Spin-1 Ising chain, with J₁, J₂, K₁, K₂, D and h

An infinite chain has spins S = 0 or ±1. The energy is the sum over i of w = J₁Sᵢ₋₁Sᵢ + J₂Sᵢ₋₂Sᵢ + K₁Sᵢ₋₁²Sᵢ² + K₂Sᵢ₋₂²Sᵢ² + DSᵢ² − hSᵢ. Bound the least energy per site, E₀, over all sequences, for (J₁, J₂, K₁, K₂, D, h) = (2, 3, 4, 2, −4, 3), (−5, 4, 5, 3, 1, 5) and (9, −1, −6, 8, 5, 9).

A sequence is a walk v → v′ on 9 states, the last two symbols, and w(x) is the cost of appending x. For any function u, u(v′) − u(v) telescopes, so E₀ ≥ min [w + u(v′) − u(v)] over all steps. Any cycle's mean cost is an upper bound, and the best u reaches the minimum mean cycle.

For (2, 3, 4, 2, −4, 3), no step is cheaper than appending + to −0, so E₀ ≥ −3 + 2 − 4 − 3 = −8. Let fₖ(v) = min [w + fₖ₋₁(v′)], with f₀ = 0, be the least cost of k steps from v.

v | w(+) | w(0) | w(−) | f₁ | f₂ | f₃ | f₄
++ | 4 | 0 | 0 | 0 | −2 | −8 | −10
+0 | −2 | 0 | −2 | −2 | −7 | −10 | −11
+− | 0 | 0 | 4 | 0 | −8 | −9 | −10
0+ | −1 | 0 | 1 | −1 | −2 | −7 | −10
00 | −7 | 0 | −1 | −7 | −8 | −9 | −14
0− | −5 | 0 | 5 | −5 | −8 | −9 | −12
−+ | −2 | 0 | 6 | −2 | −2 | −7 | −10
−0 | −8 | 0 | 4 | −8 | −9 | −10 | −15
−− | −6 | 0 | 10 | −6 | −8 | −9 | −13

Cutting the walk into free pieces of k steps gives E₀ ≥ min fₖ/k = −8, −9/2, −10/3, −15/4. Karp's algorithm finds the cycle (+0−0), which gives E₀ ≤ −5/2, leaving gaps of 44%, 16%, 6.7%, 10%. Gaps are relative to the full range of the energy per site, from the minimum to the maximum mean cycle, 25/2. Take u = min [fₖ + (5/2)k] over k = 0 to 4. Then no excess Δ = w + u(v′) − u(v) + 5/2 is negative:

v | u | Δ(+) | Δ(0) | Δ(−)
++ | −1/2 | 13/2 | 1/2 | 0
+0 | −5/2 | 3 | 1/2 | 0
+− | −3 | 11/2 | 0 | 6
0+ | 0 | 1 | 0 | 1/2
00 | −9/2 | 0 | 5/2 | 3
0− | −3 | 1/2 | 0 | 7
−+ | 0 | 0 | 0 | 11/2
−0 | −11/2 | 0 | 7/2 | 9
−− | −7/2 | 0 | 1/2 | 25/2

Δ vanishes along −0 → 0+ → +0 → 0− → −0, which repeats (+0−0), so E₀ = (K₂ + D − J₂)/2 = −5/2. No other cycle ties. A cheapest fault, …(+0−0) +−0 (+0−0)…, pays 1/2 on 0+ → +−. Now vary h ≥ 0 alone. As E₀ is concave, certificates at the crossings and limits (not shown) prove the whole table.

a ground state | E₀ | range
(+0−0) | −5/2 | 0 ≤ h ≤ 7/2
(+00) | (−4 − h)/3 | 7/2 ≤ h ≤ 5
(++00) | (−1 − h)/2 | 5 ≤ h ≤ 9
(++0) | (3 − 2h)/3 | 9 ≤ h ≤ 18
(+) | 7 − h | h ≥ 18

For (−5, 4, 5, 3, 1, 5), no step is cheaper than appending + to −+, so E₀ ≥ −5 − 4 + 5 + 3 + 1 − 5 = −5.

v | w(+) | w(0) | w(−) | f₁ | f₂ | f₃ | f₄
++ | 3 | 0 | 15 | 0 | 0 | −4 | −8
+0 | 3 | 0 | 5 | 0 | −4 | −8 | −8
+− | 13 | 0 | 5 | 0 | −5 | −9 | −9
0+ | −4 | 0 | 16 | −4 | −4 | −4 | −8
00 | −4 | 0 | 6 | −4 | −8 | −8 | −8
0− | 6 | 0 | 6 | 0 | −5 | −9 | −9
−+ | −5 | 0 | 23 | −5 | −5 | −5 | −9
−0 | −5 | 0 | 13 | −5 | −9 | −9 | −9
−− | 5 | 0 | 13 | 0 | −5 | −9 | −9

So E₀ ≥ min fₖ/k = −5, −9/2, −3, −9/4. Karp's algorithm finds the cycle (++00), which gives E₀ ≤ −2, leaving gaps of 15%, 13%, 5.0%, 1.3%. Gaps are relative to the full range, 20. Take u = min [fₖ + 2k] over k = 0 to 4. Then no excess Δ = w + u(v′) − u(v) + 2 is negative:

v | u | Δ(+) | Δ(0) | Δ(−)
++ | 0 | 5 | 0 | 14
+0 | −2 | 5 | 0 | 6
+− | −3 | 15 | 0 | 7
0+ | −2 | 0 | 2 | 17
00 | −4 | 0 | 2 | 9
0− | −3 | 8 | 0 | 8
−+ | −3 | 0 | 3 | 25
−0 | −5 | 0 | 3 | 17
−− | −3 | 7 | 0 | 15

Δ vanishes along 00 → 0+ → ++ → +0 → 00, which repeats (++00), so E₀ = (J₁ + K₁ + 2D − 2h)/4 = −2. No other cycle ties. A cheapest fault, …(++00) 0 (++00)…, pays 2 on 00 → 00. Now vary J₂ alone.

a ground state | E₀ | range
(+) | J₂ − 1 | J₂ ≤ −1
(++00) | −2 | −1 ≤ J₂ ≤ 7
(++0−0) | (4 − 2J₂)/5 | 7 ≤ J₂ ≤ 12
(+0−0) | (4 − J₂)/2 | 12 ≤ J₂ ≤ 14
(++−−) | 9 − J₂ | J₂ ≥ 14

For (9, −1, −6, 8, 5, 9), no step is cheaper than appending + to 0−, so E₀ ≥ −9 − 6 + 5 − 9 = −19.

v | w(+) | w(0) | w(−) | f₁ | f₂ | f₃ | f₄
++ | 6 | 0 | 8 | 0 | −4 | −4 | −10
+0 | 3 | 0 | 23 | 0 | −4 | −10 | −17
+− | −12 | 0 | 26 | −12 | −12 | −18 | −18
0+ | −1 | 0 | −1 | −1 | −13 | −13 | −19
00 | −4 | 0 | 14 | −4 | −5 | −17 | −17
0− | −19 | 0 | 17 | −19 | −19 | −25 | −25
−+ | 8 | 0 | 6 | 0 | −6 | −6 | −12
−0 | 5 | 0 | 21 | 0 | −4 | −8 | −17
−− | −10 | 0 | 24 | −10 | −10 | −16 | −16

So E₀ ≥ min fₖ/k = −19, −19/2, −25/3, −25/4. Karp's algorithm finds the cycle (+00+−), which gives E₀ ≤ −17/5, leaving gaps of 57%, 22%, 18%, 10%. Gaps are relative to the full range, 137/5. Take u = min [fₖ + (17/5)k] over k = 0 to 4. Then no excess Δ = w + u(v′) − u(v) + 17/5 is negative:

v | u | Δ(+) | Δ(0) | Δ(−)
++ | 0 | 47/5 | 0 | 14/5
+0 | −17/5 | 18/5 | 0 | 71/5
+− | −43/5 | 0 | 43/5 | 157/5
0+ | −31/5 | 43/5 | 31/5 | 0
00 | −34/5 | 0 | 17/5 | 43/5
0− | −78/5 | 0 | 78/5 | 147/5
−+ | 0 | 57/5 | 0 | 4/5
−0 | −17/5 | 28/5 | 0 | 61/5
−− | −33/5 | 0 | 33/5 | 137/5

Δ vanishes along +− → −+ → +0 → 00 → 0+ → +−, which repeats (+00+−), so E₀ = (J₂ + 2K₁ + K₂ + 3D − 2J₁ − h)/5 = −17/5. No other cycle ties. A cheapest fault, …(+00+−) +− (+00+−)…, pays 4/5 on −+ → +−. Now vary h ≥ 0 alone.

a ground state | E₀ | range
(+−) | −3 | 0 ≤ h ≤ 7
(+00+−) | (−8 − h)/5 | 7 ≤ h ≤ 97/6
(++00) | (13 − 2h)/4 | 97/6 ≤ h ≤ 41/2
(++0) | (20 − 2h)/3 | 41/2 ≤ h ≤ 25
(+) | 15 − h | h ≥ 25